Free energy of a mixed-spin Heisenberg cluster on a ring of 4

Quantum spins a, c of size 1 and b, d of size 5/2 have H = ΣJ S·S′ = a·b + c·d − (a·d + b·c). With ħ and Boltzmann's constant 1, bound F = −T ln Z at T = 2.

Bounds are rounded outwards (lower ones down, upper ones up), and the gaps between them come from the printed numbers.

There are 3² × 6² = 324 states. With X = S(S + 1) = 2 and 35/4, the means mₙ of Hⁿ over them are m₁ = 0, m₂ = ΣJ²XX′/3 = (2×2×(35/4) + 2×2×(35/4))/3 = 70/3 and, with no triangles, m₃ = −ΣJ³XX′/6 = −(2×2×(35/4) − 2×2×(35/4))/6 = 0. Exact integer traces give the next ones as 14560/9, 0, 1372280/9, 0.

Adding angular momenta, a·b ≥ −7/2, −a·d ≥ −5/2, −b·c ≥ −5/2 and c·d ≥ −7/2, so H ≥ −12. Likewise a·b ≤ 5/2, −a·d ≤ 7/2, −b·c ≤ 7/2 and c·d ≤ 5/2, so H ≤ 12.

Z/324 is the mean over the spectrum of φ(x) = exp(−(1/2)x), whose derivatives alternate in sign. A Gauss, Radau or Lobatto rule replaces the spectrum by a few weighted nodes with the same first K moments. It fixes none, one or both of those two ends as nodes, and the others are the roots of an orthogonal polynomial. By Hermite's remainder it overestimates Z if it has a node at −12, and otherwise underestimates it.
K = 2: Radau gives (35/251) φ(−12) + (216/251) φ(35/18) ≈ 56.255 + 0.325, so F ≥ −19.633.
   Radau gives (216/251) φ(−35/18) + (35/251) φ(12) ≈ 2.275 + 0.0003, so F ≤ −13.205.
K = 3: Lobatto gives (35/432) φ(−12) + (181/216) φ(0) + (35/432) φ(12) ≈ 32.685 + 0.838 + 0.0002, so F ≥ −18.586.
   Gauss, from the roots of 3x² − 70, gives 0.5000 φ(−√210/3) + 0.5000 φ(√210/3) ≈ 5.596 + 0.045, so F ≤ −15.021.
K = 4: Radau, from the roots of 543x² − 2484x − 7840, gives 0.04822 φ(−12) + 0.6561 φ(−2.148) + 0.2957 φ(6.722) ≈ 19.45 + 1.92 + 0.01, so F ≥ −17.687.
   Radau, from the roots of 543x² + 2484x − 7840, gives 0.295698 φ(−6.72238) + 0.656079 φ(2.14780) + 0.0482228 φ(12) ≈ 8.523 + 0.224 + 0.0001, so F ≤ −15.898.
K = 5: Lobatto, from the roots of 543x² − 7840, gives 0.03433 φ(−12) + 0.46567 φ(−28√5430/543) + 0.46567 φ(28√5430/543) + 0.034327 φ(12) ≈ 13.85 + 3.11 + 0.07 + 9×10⁻⁵, so F ≥ −17.232.
   Gauss, from the roots of 3x³ − 208x, gives 0.16827 φ(−4√39/3) + (69/104) φ(0) + 0.16827 φ(4√39/3) ≈ 10.82 + 0.66 + 0.003, so F ≤ −16.443.
K = 6: Radau, from the roots of x³ − 5.05771x² − 46.1964x + 73.0247, gives 0.02460 φ(−12) + 0.284368 φ(−5.57595) + 0.5757 φ(1.422) + 0.1153 φ(9.212) ≈ 9.924 + 4.620 + 0.283 + 0.001, so F ≥ −16.955.
   Radau, from the roots of x³ + 5.0577x² − 46.196x − 73.025, gives 0.1153 φ(−9.212) + 0.5757 φ(−1.422) + 0.2844 φ(5.576) + 0.02460 φ(12) ≈ 11.54 + 1.17 + 0.02 + 6×10⁻⁵, so F ≤ −16.649.

Twenty traces took 0.02 s. Gaps are relative to −T ln 324 − F, which is 5.23 at the last row's midpoint, and some odd K are skipped.
K | F ≥ | F ≤ | gap
6 | −16.955 | −16.649 | 5.9%
7 | −16.852 | −16.745 | 2.0%
8 | −16.807 | −16.773 | 0.65%
9 | −16.7940 | −16.7847 | 0.18%
10 | −16.7889 | −16.7867 | 0.042%
12 | −16.78777 | −16.78765 | 0.0023%
14 | −16.7877123 | −16.7877081 | 8.0×10⁻⁵%
For the lower bound at K = 6, the floor −11.67 from a certified diagonalization gives −16.924.

The susceptibility has χT = tr M²e^(−H/T)/Z, with M = ΣSᶻ. The same rules bound that trace, on the spectrum weighted by M², and it is divided by the opposite bound on Z. The mean of M² over all states is ΣX/3 = 43/6, that of M²H is (2/9)ΣJXX′ = 0, and higher powers of H give 2800/27, 0, 139720/27, 0. With K = 12:
T | F ≥ | F ≤ | χT ≥ | χT ≤
8 | −47.702 | −47.701 | 6.695 | 6.696
4 | −25.996 | −25.995 | 5.553 | 5.554
2 | −16.788 | −16.787 | 3.366 | 3.367
1 | −13.48 | −13.46 | 1.67 | 1.74
1/2 | −12.38 | −12.18 | 0.51 | 1.62